One electron on the bare nuclei of C₄H₉N (SMILES C=CCCN)

The 14 nuclei of C₄H₉N are fixed by this idealized Z-matrix, in bohr and degrees:
C1
C2 C1 2.55
C3 C2 2.85 C1 124
C4 C3 2.9 C2 112 C1 −120
N5 C4 2.75 C3 111 C2 180
H6 C1 2.05 C2 122 C3 0
H7 C1 2.05 C2 121 C3 180
H8 C2 2.05 C1 119 H6 180
H9 C3 2.05 C2 110 C1 5
H10 C3 2.05 C2 108 C1 120
H11 C4 2.05 C3 110 C2 −60
H12 C4 2.05 C3 110 C2 60
H13 N5 1.95 C4 109 C3 −175
H14 N5 1.95 C4 109 C3 −60
One nonrelativistic electron in ℝ³ has H = −½Δ − Σ Zᵢ/rᵢ in atomic units. We enclose the deepest levels of this ion, C₄H₉N³⁹⁺.

Bounds are rounded outwards (lower ones down, upper ones up). Percentages come from the printed numbers.

Near a nucleus Z, the other 13 attract by Φ + U₁ + U₂ + …, where the multipole Uₗ has the angular mean square (Mₗrˡ)²/(2l+1), so M₁ is the field. Its 1s level should be near e = −Z²/2 − Φ. Distances are shown rounded, but all sums use them unrounded.
C1: Φ = 6/2.55 + 6/4.77 + 6/6.79 + 7/9.10 + 2×1/2.05 + 1/3.97 + 1/4.98 + 1/6.04 + 1/7.57 + 1/6.71 + 1/10.5 + 1/9.16 ≈ 7.342, so e ≈ −25.342. The fields, 0.92 from C2, 0.26 from C3, 0.24 from H6, 0.24 from H7 and 9 more, combine to M₁ = 1.27; M₂ = 0.447 and M₃ = 0.211.
C2: Φ = 6/2.55 + 6/2.85 + 6/4.77 + 7/7.19 + 1/4.03 + 1/4.01 + 1/2.05 + 1/4.04 + 1/3.99 + 2×1/5.23 + 1/8.60 + 1/7.67 ≈ 8.803, so e ≈ −26.803. The fields, 0.92 from C1, 0.74 from C3, 0.26 from C4, 0.24 from H8 and 9 more, combine to M₁ = 0.810; M₂ = 0.496 and M₃ = 0.240.
C3: Φ = 6/4.77 + 6/2.85 + 6/2.9 + 7/4.66 + 1/5.27 + 1/6.63 + 1/4.20 + 2×1/2.05 + 2×1/4.08 + 1/6.34 + 1/5.03 ≈ 9.336, so e ≈ −27.336. The fields, 0.74 from C2, 0.71 from C4, 0.32 from N5, 0.26 from C1 and 9 more, combine to M₁ = 0.758; M₂ = 0.290 and M₃ = 0.226.
C4: Φ = 6/6.79 + 6/4.77 + 6/2.9 + 7/2.75 + 1/7.37 + 1/8.46 + 1/5.42 + 1/4.13 + 1/4.06 + 2×1/2.05 + 2×1/3.85 ≈ 9.178, so e ≈ −27.178. The fields, 0.93 from N5, 0.71 from C3, 0.26 from C2, 0.24 from H11 and 9 more, combine to M₁ = 0.827; M₂ = 0.311 and M₃ = 0.247.
N5: Φ = 6/9.10 + 6/7.19 + 6/4.66 + 6/2.75 + 1/9.29 + 1/10.9 + 1/7.97 + 1/5.13 + 1/5.12 + 2×1/3.92 + 2×1/1.95 ≈ 7.215, so e ≈ −31.715. The fields, 0.79 from C4, 0.28 from C3, 0.26 from H13, 0.26 from H14 and 9 more, combine to M₁ = 1.24; M₂ = 0.312 and M₃ = 0.192.

Cutting space into disjoint balls and their exterior, with Neumann conditions, lowers every level. For a nucleus alone in a ball of radius d, the slopes of hydrogen's regular s and p solutions at Zd give floors, in units of Z²: N (d = 0.8) has its first two levels above −0.503×49 and −0.181×49; C (d = 0.9) has its first two levels above −0.504×36 and −0.183×36; H (d = 0.6) has no level under −2.557. In C3's ball the others attract by at most Σ Z/(distance − 0.9) ≈ 6/3.87 + 6/1.95 + 6/2 + 7/3.76 + 1/4.37 + 1/5.73 + 1/3.30 + 2×1/1.15 + 2×1/3.18 + 1/5.44 + 1/4.13, which rounds up to 13.0. The exterior's potential is harmonic, so it is lowest on some ball's surface. For each ball, here are that attraction, the floors under its first two levels, and the floor under the potential on its surface.
ball | others | first | second | surface
C1 | 10.2 | −28.4 | −16.8 | −16.9
C2 | 12.3 | −30.5 | −18.9 | −19.0
C3, C4 | 13.0 | −31.2 | −19.6 | −19.7
N5 | 9.5 | −34.2 | −18.4 | −18.3
H9 (the worst H) | 12.3 | −14.9 | – | −14.0
So at most 5 levels lie under ρ = −19.7, set by C3's surface, and the ground energy is at least −34.2, against −800 for the united atom.

With that count, Temple's lower bound lies about σ²/(−19.7 − e) under the energy of a trial function with variance σ². A plain 1s has σ² ≈ M₁²/Z² + 9M₂²/2Z⁴ + 45M₃²/Z⁶. The factor 1 + Σ Uₗ(1/(lZ²) + r/((l+1)Z)), over l ≤ L, cancels those multipoles and gains about 9M₁²/4Z⁴ + 15M₂²/2Z⁶ + 525M₃²/8Z⁸.
C1: σ² ≈ 1.27²/36 + 0.447²/288 + 0.211²/1037 ≈ 0.046, and with every remainder bounded it is at most 0.046, costing 0.046/5.64 = 0.0082. Polarizing gains 0.0028 + 3.2×10⁻⁵ + 1.7×10⁻⁶, and leaves σ² ≤ 0.0012, 0.00016, 9.1×10⁻⁵ for L = 1, 2, 3.
C2: σ² ≈ 0.810²/36 + 0.496²/288 + 0.240²/1037 ≈ 0.019, and with every remainder bounded it is at most 0.020, costing 0.020/7.10 = 0.0028. Polarizing gains 0.0011 + 4.0×10⁻⁵ + 2.3×10⁻⁶, and leaves σ² ≤ 0.00097, 9.2×10⁻⁵, 2.0×10⁻⁵ for L = 1, 2, 3.
C3: σ² ≈ 0.758²/36 + 0.290²/288 + 0.226²/1037 ≈ 0.016, and with every remainder bounded it is at most 0.017, costing 0.017/7.64 = 0.0022. Polarizing gains 0.0010 + 1.4×10⁻⁵ + 2.0×10⁻⁶, and leaves σ² ≤ 0.00038, 8.1×10⁻⁵, 1.7×10⁻⁵ for L = 1, 2, 3.
C4: σ² ≈ 0.827²/36 + 0.311²/288 + 0.247²/1037 ≈ 0.019, and with every remainder bounded it is at most 0.020, costing 0.020/7.48 = 0.0027. Polarizing gains 0.0012 + 1.6×10⁻⁵ + 2.4×10⁻⁶, and leaves σ² ≤ 0.00045, 9.9×10⁻⁵, 2.3×10⁻⁵ for L = 1, 2, 3.
N5: σ² ≈ 1.24²/49 + 0.312²/534 + 0.192²/2614 ≈ 0.032, and with every remainder bounded it is at most 0.032, costing 0.032/12.0 = 0.0027. Polarizing gains 0.0014 + 6.2×10⁻⁶ + 4.2×10⁻⁷, and leaves σ² ≤ 0.00029, 3.9×10⁻⁵, 2.1×10⁻⁵ for L = 1, 2, 3.

Lehmann's method treats the 5 functions together: if (H−λ)(H−ρ) is negative on the span of m of them, m levels lie between λ and ρ. Terms between sites are bounded by Cauchy–Schwarz. This and Ritz's upper bounds take 0.7 s of interval arithmetic. The table has each level's enclosure without polarization, its widths before rounding as L grows, and the best enclosure.
level | near | L=0 | widths at L=1, 2, 3 | best | width/Φ
1 | N5 | [−31.7181, −31.7154] | 2×10⁻⁵, 3×10⁻⁶, 2×10⁻⁶ | [−31.716864, −31.716862] | 3×10⁻⁵%
2 | C3 | [−27.3379, −27.3356] | 5×10⁻⁵, 1×10⁻⁵, 3×10⁻⁶ | [−27.336672, −27.336668] | 4×10⁻⁵%
3 | C4 | [−27.1807, −27.1780] | 6×10⁻⁵, 1×10⁻⁵, 4×10⁻⁶ | [−27.179217, −27.179212] | 5×10⁻⁵%
4 | C2 | [−26.8053, −26.8025] | 0.0001, 1×10⁻⁵, 4×10⁻⁶ | [−26.803714, −26.803710] | 5×10⁻⁵%
5 | C1 | [−25.3505, −25.3423] | 0.0002, 3×10⁻⁵, 2×10⁻⁵ | [−25.34522, −25.34519] | 0.0004%

The C levels spread over at least 1.99, from C3 up to C1. To more digits C1's e is in [−25.3423605, −25.3423604], so level 5 lies between 0.00282 and 0.00286 below it. The balls' −34.2 was 7.8% too low.